What does it cost to align the spins of Cu²⁵⁺?

Cu²⁵⁺ (beryllium-like copper) has 4 electrons and a fixed nucleus, with H = Σᵢ(−½∇ᵢ² − 29/rᵢ) + W (continuum, nonrelativistic, atomic units), where W sums 1/rᵢⱼ over 6 pairs. Bound the lowest energy E(S) at total spin S = 0, 1 and 2, and compare it with the ground state's, E₀.

Bounds, including those on the percentage cost of full polarization, are rounded outwards (lower ones down, upper ones up). Gaps and percentages come from the printed numbers.

The Hartree–Fock determinant 1s² 2s² ¹S gives E₀ ≤ −1006.5. A multiplet of spin S or more has a component with 2 + S electrons up and 2 − S down, which fill levels separately. Without W, shell n holds n² of each at −420.5/n²:

S | up, by shell | down, by shell | Σ 1/(2n²) | E(S) ≥
0 | 1 + 1 | 1 + 1 | 5/4 | −1051.3
1 | 1 + 2 | 1 | 5/4 | −1051.3
2 | 1 + 3 | 0 | 7/8 | −735.9

This already excludes S = 2 for the ground state. Smearing the 4 electrons to Gaussians of width s lowers their repulsion, and their difference from a screening charge (charges q shaped like exp(−r²/a²)) has a positive Coulomb energy. Dropping that square gives Onsager's inequality W ≥ Σᵢu(rᵢ) − D, with u(r) = maxₛ[Σq erf(r/√(a² + s²))/r − 1/(√(2π)s)] and D = ΣΣqq′/√(π(a² + a′²)). That leaves independent electrons, whose lowest levels we add up. In −½∇² − 29/r + u with no condition on the spin, (q, a) = (1.83, 0.06), (2.11, 0.21) gives D ≤ 50.68 and, per electron, the lower bounds 1s² −394.74, 2s² −91.08, so E₀ ≥ −971.64 − 50.68 ≥ −1022.4.

Refitting the screening for each S, and taking a determinant of that spin, brackets each excitation energy:

S | determinant | E(S) ≤ | E(S) ≥ | E(S) − E₀
0 | 1s² 2s² | −1006.5 | −1022.4 | 0 to 15.9
1 | 1s² 2s 2p | −1005.0 | −1020.6 | 0 to 17.4
2 | 1s 2s 2p² | −705.5 | −713.0 | 293.5 to 316.9

Here are the certificates for two of these rows. For S = 1, (q, a) = (1.9, 0.061), (2.05, 0.2) and D ≤ 53.02 (the unrounded sum of self-energies near 23.6, 8.38 and a cross term near 21.0). For S = 2, (q, a) = (1.42, 0.087), (2.56, 0.22) and D ≤ 38.47 (the unrounded sum of self-energies near 9.25, 11.9 and a cross term near 17.3). Lower bounds on the filled levels:

subshell | S = 1 | S = 2
1s | 1↑ 1↓ −393.89 | 1↑ −400.69
2s | 1↑ −90.78 | 1↑ −92.15
2p | 1↑ −88.95 | 2↑ −90.80

So E(1) ≥ −967.51 − 53.02 ≥ −1020.6 and E(2) ≥ −674.44 − 38.47 ≥ −713.0. As −713.0 > −1006.5, every ground state of Cu²⁵⁺ has S ≤ 1. S = 1 is not excluded: its determinant is 1.5 above the best one, but its gap is 15.6. Between neighbouring rows the bounds prove E(1) < E(2).

Each gap, split by evaluating the steps in the determinant, against its exchange energy X (uncertified):

S | gap | smearing loss | dropped square | the rest | X | gap/X
0 | 15.9 | 9.2 | 6.5 | 0.2 | 23.2 | 0.69
1 | 15.6 | 8.8 | 6.5 | 0.3 | 24.2 | 0.64
2 | 7.5 | 3.4 | 4.0 | 0.1 | 19.8 | 0.38

From S = 0 to 2 the antiparallel pairs, which no Fermi hole keeps apart, go from 4 to 0, and the smearing loss from 40% to 17% of X. Full polarization costs between 29.1% and 31.0% of the total binding energy.